Magnetization steps of spins 1 on a 10-site fragment of the honeycomb lattice

All 10 sites have spin s = 1. H = Σ J Sᵢ·Sⱼ over 9 bonds:
J = 1 on 1–3, 2–3, 3–4, 4–5, 5–6, 6–7, 7–8, 8–9, 8–10
Bound the lowest energy E(S) of each total spin. With M the total Sᶻ, which M are provably the ground state's in H − hM?

Bounds on E(S) are rounded outwards (lower ones down, upper ones up), and the largest ε is rounded up. Gaps, steps and percentages come from the printed numbers.

The polarized state has E(10) = 9×1 = 9. A magnon Σ uᵢS⁻ᵢ lowers this by ε if εuᵢ = Σⱼ J sⱼ(uᵢ − uⱼ). Here Σⱼ J sⱼ is 1 on {1,2,9,10}, 3 on {3,8} and 2 on {4,5,6,7}, which leads to ε(ε − 1)²(ε³ − 7ε² + 13ε − 5)(ε⁴ − 9ε³ + 25ε² − 21ε + 2) = 0. The largest ε is the top root of ε⁴ − 9ε³ + 25ε² − 21ε + 2, just under 4.2785. With each spin split into 2s spins 1/2, magnons are bosons whose hard cores and SᶻSᶻ repulsion (J > 0) only raise the energy, so E(10 − k) ≥ 9 − 4.2785k, and ε is the saturation field.

For S = 4, split H − (1/3)M into solvable pieces, whose minima add up to a lower bound. S(A) sums the spins on the sites A, and a ⊗ b → c gives the sizes of two spins and of their sum. M′ is a piece's own M:
  (1/3) S₄·S₅ − (1/3)M′ is least at 1 ⊗ 1 → 0: (1/3)×(−2) − (1/3)×0 = −2/3; likewise S₆·S₇
  (1/6) S₃·S(1,2) − (1/3)M′ is least at 1 ⊗ 2 → 1: (1/6)×(−3) − (1/3)×1 = −5/6; likewise S₈·S(9,10)
  (5/6) S₃·S(1,2,4) is least at 1 ⊗ 3 → 2: (5/6)×(−4) = −10/3; likewise S₈·S(7,9,10)
  (1/6) S₄·S(3,5) is least at 1 ⊗ 2 → 1: (1/6)×(−3) = −1/2; likewise S₇·S(6,8)
  (1/2) S₅·S(4,6) is least at 1 ⊗ 2 → 1: (1/2)×(−3) = −3/2; likewise S₆·S(5,7)
Bonds in several pieces get their full J: 5/6 + 1/6 = 1 on 1–3, 3–4; 1/2 + 1/3 + 1/6 = 1 on 4–5; 2×1/2 = 1 on 5–6 (and bonds equivalent by symmetry). The pieces' fields total 1/3 on every site. The sum is −2×2/3 − 2×5/6 − 2×10/3 − 2×1/2 − 2×3/2 = −41/3, so at M = S, E(S) ≥ −41/3 + (1/3)S.

A moment bound minimizes ⟨H⟩ requiring only ⟨O†O⟩ ≥ 0 for spin polynomials O of a given degree (at degree 3, scalars and vectors on connected sites), and that S² acts as S(S+1) in the moments used. From degree 2 it also uses two facts about a sector's lowest state: ⟨[H, Sᵢ·Sⱼ×Sₖ]⟩ = 0, and ⟨[O, [H, O]]⟩ ≥ 0 for O = Σ c Sᵢ·Sⱼ. At S = 4 the sizes are 17 (<0.1 s), 290 (0.2 s) and 528 (0.4 s) moments. Certified bounds on E(S), with the pieces retuned for each S:
S | multiplets | magnons ≥ | pieces ≥ | degree 1 ≥ | degree 2 ≥ | degree 3 ≥ | trial ≤
9 | 9 | 4.721 | 4.333 | −4.959 | 4.454 | 4.714 | 4.722
8 | 45 | 0.443 | −0.334 | −8.542 | 0.390 | 0.536 | 0.553
7 | 155 | −3.836 | −4.334 | −11.618 | −3.200 | −2.978 | −2.897
6 | 405 | −8.114 | −8.000 | −14.124 | −6.321 | −6.081 | −6.005
5 | 837 | −12.393 | −11.000 | −15.935 | −8.959 | −8.788 | −8.734
4 | 1398 | −16.671 | −12.334 | −16.984 | −10.898 | −10.791 | −10.751
3 | 1890 | −20.950 | −12.667 | −17.504 | −11.840 | −11.776 | −11.744
2 | 2025 | −25.228 | −13.000 | −17.780 | −12.081 | −12.020 | −11.985
1 | 1585 | −29.507 | −13.000 | −17.932 | −12.160 | −12.110 | −12.091
0 | 603 | −33.785 | −13.000 | −18.001 | −12.187 | −12.145 | −12.136

Relative to the spectrum's width, about 9 + 12.136 = 21.136, the worst gaps to the trial energies are 102% for magnons (at S = 0), 11% for pieces (at S = 5), 46% for degree 1 (at S = 9), 1.5% for degree 2 (at S = 6) and 0.38% for degree 3 (at S = 7).

M = S is lowest wherever its trial energy − hS is below the lower bound − hS′ of every other spin S′. That proves these steps below saturation:
  M = 0 between h = 0 and −12.11 + 12.136 = 0.026
  M = 1 between h = −12.091 + 12.145 = 0.054 and −12.02 + 12.091 = 0.071
  M = 2 between h = −11.985 + 12.11 = 0.125 and −11.776 + 11.985 = 0.209
  M = 3 between h = −11.744 + 12.02 = 0.276 and −10.791 + 11.744 = 0.953
  M = 4 between h = −10.751 + 11.776 = 1.025 and −8.788 + 10.751 = 1.963
  M = 5 between h = −8.734 + 10.791 = 2.057 and −6.081 + 8.734 = 2.653
  M = 6 between h = −6.005 + 8.788 = 2.783 and −2.978 + 6.005 = 3.027
  M = 7 between h = −2.897 + 6.081 = 3.184 and 0.536 + 2.897 = 3.433
  M = 8 between h = 0.553 + 2.978 = 3.531 and 4.721 − 0.553 = 4.168
  M = 9 between h = 4.722 − 0.536 = 4.186 and 9 − 4.722 = 4.278
The widest of these, at 2/5 of the full M, spans 22% of the saturation field. The graph is bipartite, so Lieb–Mattis gives S = 0 at h = 0 without any numerics.